Bottom of the lowest band, from local energies, in a hexagonal lattice with space group P6₃/mmc

A particle in the infinite continuum has H = −∇² + V, where

V = 2 C₁
C₁ = [sin x − sin y − sin(x − y)] sin z

The coordinates are the phases bᵢ·r of the cell's reciprocal basis, so ∇² = ∂x² + ∂x∂y + ∂y² + 0.5∂z², with energies in units of ħ²b₁²/2m. Reciprocal vectors G = (h, j, l) have integer entries, and |G|² = h² + hj + j² + 0.5l². Bound the least energy E₀, which is measured from V's mean.

Bounds are rounded outwards (lower ones down, upper ones up). Percentages come from the printed numbers.

Term by term V ≥ −(2×3) = −6, and subdividing the cell proves V ≥ v = −5.2. To improve on E₀ ≥ −5.2, write H = (∇ + ∇S)†·(∇ + ∇S) + ε, with S real and periodic. Here ε = V + ∇²S − |∇S|² is the local energy of exp(−S). The first term is nonnegative and annihilates exp(−S), so min ε ≤ E₀ ≤ max ε (Barta).

Build S from C₁. Each symmetrized wave C below has −∇²C = tC, so its coefficient in ∇Cᵢ·∇Cⱼ is that in CᵢCⱼ times (tᵢ + tⱼ − t)/2.

wave | t | size at most
C₁ | 1.5 | 3
C₂ = cos x + cos y + cos(x − y) | 1 | 3
C₃ = cos 2z | 2 | 1
C₄ = cos(2x − y) + cos(x − 2y) + cos(x + y) | 3 | 3
C₅ = [cos x + cos y + cos(x − y)] cos 2z | 3 | 3
C₆ = cos 2x + cos 2y + cos(2x − 2y) | 4 | 3
C₇ = [cos(2x − y) + cos(x − 2y) + cos(x + y)] cos 2z | 5 | 3
C₈ = [cos 2x + cos 2y + cos(2x − 2y)] cos 2z | 6 | 3

C₁² = 3/4 − (1/2) C₂ − (3/4) C₃ + (1/2) C₄ + (1/2) C₅ − (1/4) C₆ − (1/2) C₇ + (1/4) C₈, so |∇C₁|² = 9/8 − (1/2) C₂ − (3/8) C₃ + (1/8) C₆ + (1/2) C₇ − (3/8) C₈

For S = s₁C₁, ε has mean −1.125 s₁², and its terms include C₁ times 2 − 1.5 s₁.

The coefficient 4/3 would make ∇²S cancel V. Tuned for a term-by-term estimate, S = 0.37 C₁ gives
ε = −0.1540125 + 1.445 C₁ + 0.06845 C₂ + 0.0513375 C₃ − 0.0171125 C₆ − 0.06845 C₇ + 0.0513375 C₈.
The waves add up to at most 5.003 in size, so E₀ ≥ −5.16.

Tuned for the true minimum, S = 0.68 C₁ gives
ε = −0.5202 + 0.98 C₁ + 0.2312 C₂ + 0.1734 C₃ − 0.0578 C₆ − 0.2312 C₇ + 0.1734 C₈.
Subdivision proves −2.70 ≤ ε ≤ 2.6 everywhere.

Since min ε is concave in S, it can be maximized numerically, and then proved by subdivision. The listed waves join S in order of their terms' sizes in the last ε above. The shortfall is measured from the upper end of −2.1003 ≤ E₀ ≤ −2.1002, which Ritz's method and a Schur complement give in 833 fully symmetric functions (the ground state is positive, so it has that symmetry).

waves in S | rounded coefficient of C₁ | E₀ ≥ | relative shortfall | time
C₁ | 0.68 | −2.695 | 28% | 53 ms
+ C₂, C₇ | 0.83 | −2.455 | 17% | 1.7 s
+ C₃, C₆, C₈ | 0.89 | −2.261 | 7.7% | 0.4 s
+ C₄, C₅ | 0.88 | −2.231 | 6.2% | 0.4 s
+ 8 more from the previous row's ε | 1.0 | −2.147 | 2.2% | 0.7 s

Add one wave to C₁ and optimize again, for six of the seven others. C₂ with a rounded coefficient of 0.21 gives E₀ ≥ −2.587 (removing 18% of the shortfall), C₃ with 0.026 gives −2.646 (8.2%), C₄ with 0.0095 gives −2.666 (4.9%), C₆ with −0.0080 gives −2.622 (12%), C₇ with −0.032 gives −2.657 (6.4%) and C₈ with 0.037 gives −2.410 (48%).

Second-order perturbation theory gives −2²×(3/4)/1.5 ≈ −2.000, which is provably too high, by about 4.8% of |E₀|.